Josephson array at offset charge 1/3 on the triangular lattice: moment bootstrap

On the infinite triangular lattice, each site has a phase θ and an integer charge n = −i∂/∂θ. A site has 6 neighbours. With ν = n − 1/3 and θ_ij = θ_i − θ_j,
H = ½ Σ ν_i² − 0.1 Σ_⟨ij⟩ cos θ_ij.
Bound the ground-state energy per site, e.

Bounds and proved ranges are rounded outwards (lower ends down, upper ends up). Gaps come from the rounded bounds.

A first lower bound is an uncertainty relation. Let C + iS = 0.1 Σ_j exp i(θ − θ_j) around a site, so that C² + S² ≤ 0.36. For A = ν − i(2/3)S, A†A ≥ 0 reads ν² ≥ (2/3)C − (4/9)S². A site's energy is at least ½ν² − ½C ≥ (2/9)C² − (1/6)C − 0.08, so e ≥ −0.11125. Using instead ν² ≥ 1/9 and C ≤ 0.6 gives −11/45.

Trial states give the upper bounds 0.0186 from a mean-field product with ⟨n⟩ = 0.25 and |⟨exp iθ⟩| = 0.60; 0.0161 from a product of clusters of 4 sites.

The bootstrap works with the moments of a large periodic lattice's ground state, which stays a ground state when averaged over the space group, complex conjugation and the global phase. Let 1 be a neighbour of site 0, with a prime for another such neighbour, and average over the choices. Products are Weyl-ordered. Then
e = ½⟨ν²⟩ − 0.3⟨cos(θ₀ − θ₁)⟩.
Minimizing this under constraints that the ground state obeys gives a lower bound. For any operators O, the matrix ⟨O†O′⟩ is positive (positivity), and ⟨[H, O]⟩ = 0 (stationarity). As no O can lower the energy, the matrix G(O, O′) = ½⟨O†[H, O′] + O′†[H, O]⟩ is positive too (stability). For example,
⟨[H, ν₀ exp i(θ₀ − θ₁)]⟩ = −0.05 − ¼⟨cos(θ₁ − θ₁′)⟩ − ⟨ν₀ν₁ cos(θ₀ − θ₁)⟩ + ⟨ν₀² cos(θ₀ − θ₁)⟩ + 0.05⟨cos(2θ₀ − 2θ₁)⟩ + ¼⟨cos(2θ₀ − θ₁ − θ₁′)⟩ = 0
G(exp(iθ), exp(iθ)) = 1/2 + ⟨ν⟩
G(exp(−iθ), exp(−iθ)) = 1/2 − ⟨ν⟩
G(exp i(θ₀ − θ₁), exp i(θ₀ − θ₁)) = 1

The first rung is positivity for the operators 1, ν₀, and ν_j and exp ±iθ_0j for the 6 neighbours j of site 0. Later rungs add stationarity and stability, which grow with the moments in use, and these groups of operators (not counting any that the first rung has):
phases (19 operators): exp iθ within two steps
far (60 operators): ν and exp iθ_ij on bonds with an end within one step
two-step (54 operators): exp iθ_ik for two-step paths ijk that contain site 0
doubles (12 operators): exp 2iθ_ij on bonds at site 0
kicks (76 operators): exp iθ_i times 1, ν_i, ν_j or exp iθ_ij, and adjoints, on the same bonds
currents (24 operators): ν_i exp ±iθ_ij there
integers: ⟨O†N(N − 1)O′⟩ is positive for phase factors O, as N = n₀ or n₀ + n_j is a whole number
Each dual certificate is checked in interval arithmetic. Its residual is controlled by a priori bounds from ⟨ν²⟩ ≤ 0.72, which holds because e is at most the energy of n = 0.

Each row keeps the earlier constraints. Where there was a choice, the first column shows the gap that each candidate would leave, and the best was taken. Gaps to 0.0161 are relative to the best trial state's gain over the state n = 0, which is 1/18 − 0.0161 ≈ 0.0395.
gap if added | added | moments | largest matrix | e ≥ | gap | seconds (other candidates excluded)
– | first rung | 16 | 20 | −0.0730 | 226% | 0.02
phases 226%, far 216%, two-step 189%, doubles 182%, kicks 140%, currents 142%, integers 188%, stationarity 226%, stability 226% | kicks | 56 | 38 | −0.0393 | 140% | 0.06
phases 140%, far 140%, two-step 139%, doubles 140%, currents 140%, integers 76%, stationarity 136%, stability 140% | integers | 109 | 38 | −0.0138 | 76% | 0.1
phases 76%, far 75%, two-step 74%, doubles 76%, currents 69%, stationarity 71%, stability 76% | currents | 112 | 44 | −0.0111 | 69% | 0.1
phases 69%, far 59%, two-step 54%, doubles 67%, stationarity 67%, stability 69% | two-step | 528 | 98 | −0.0052 | 54% | 0.7
phases 54%, far 52%, doubles 53%, stationarity 53%, stability 54% | far | 620 | 146 | −0.0045 | 52% | 1
phases 52%, doubles 51%, stationarity 50%, stability 52% | stationarity | 620 | 146 | −0.0037 | 50% | 2
phases 50%, doubles 49%, stability 50% | doubles | 666 | 158 | −0.0033 | 49% | 2
phases 49%, stability 49% | phases | 666 | 158 | −0.0033 | 49% | 2
– | stability | 726 | 158 | −0.0033 | 49% | 2
The last rung has 33 stationarity equations. Its gap is 118% without integers, 64% without currents, 55% without two-step, 52% without far, 51% without stationarity, 50% without doubles and still 49% without any one of phases, stability or kicks.

Some optimal moments of the first and last rungs follow. They are uncertified, and quantities at an optimum use their unrounded values. Extremizing a moment on the last rung, with the energy held below the best trial state's, proves a range for it. A dash marks a first-rung moment that isn't in e.
moment | first rung | last rung | proved range
⟨ν⟩ | – | −0.09 | −0.27 to 0.15
⟨ν²⟩ | 0.11 | 0.25 | 0.16 to 0.33
⟨cos(θ₀ − θ₁)⟩ | 0.43 | 0.42 | 0.22 to 0.50
⟨ν₀ν₁⟩ | – | −0.02 | −0.09 to 0.08
⟨cos(2θ₀ − 2θ₁)⟩ | – | 0.02 | −0.05 to 0.08
The mean charge ⟨n⟩ = ⟨ν⟩ + 1/3 is strictly between 0 and 1, which excludes a Mott insulator of integer filling. In all, −0.0033 ≤ e ≤ 0.0161.

With kicks, integers, currents, two-step and far added, at other Josephson couplings:
factor | e ≥ | trial state's e | ⟨ν⟩
1/4 | 0.05447 | 0.05463 | −0.3338 to −0.3299
1/2 | 0.0474 | 0.0519 | −0.34 to −0.11
2 | −0.157 | −0.120 | −0.30 to 0.27
4 | −0.537 | −0.497 | −0.29 to 0.28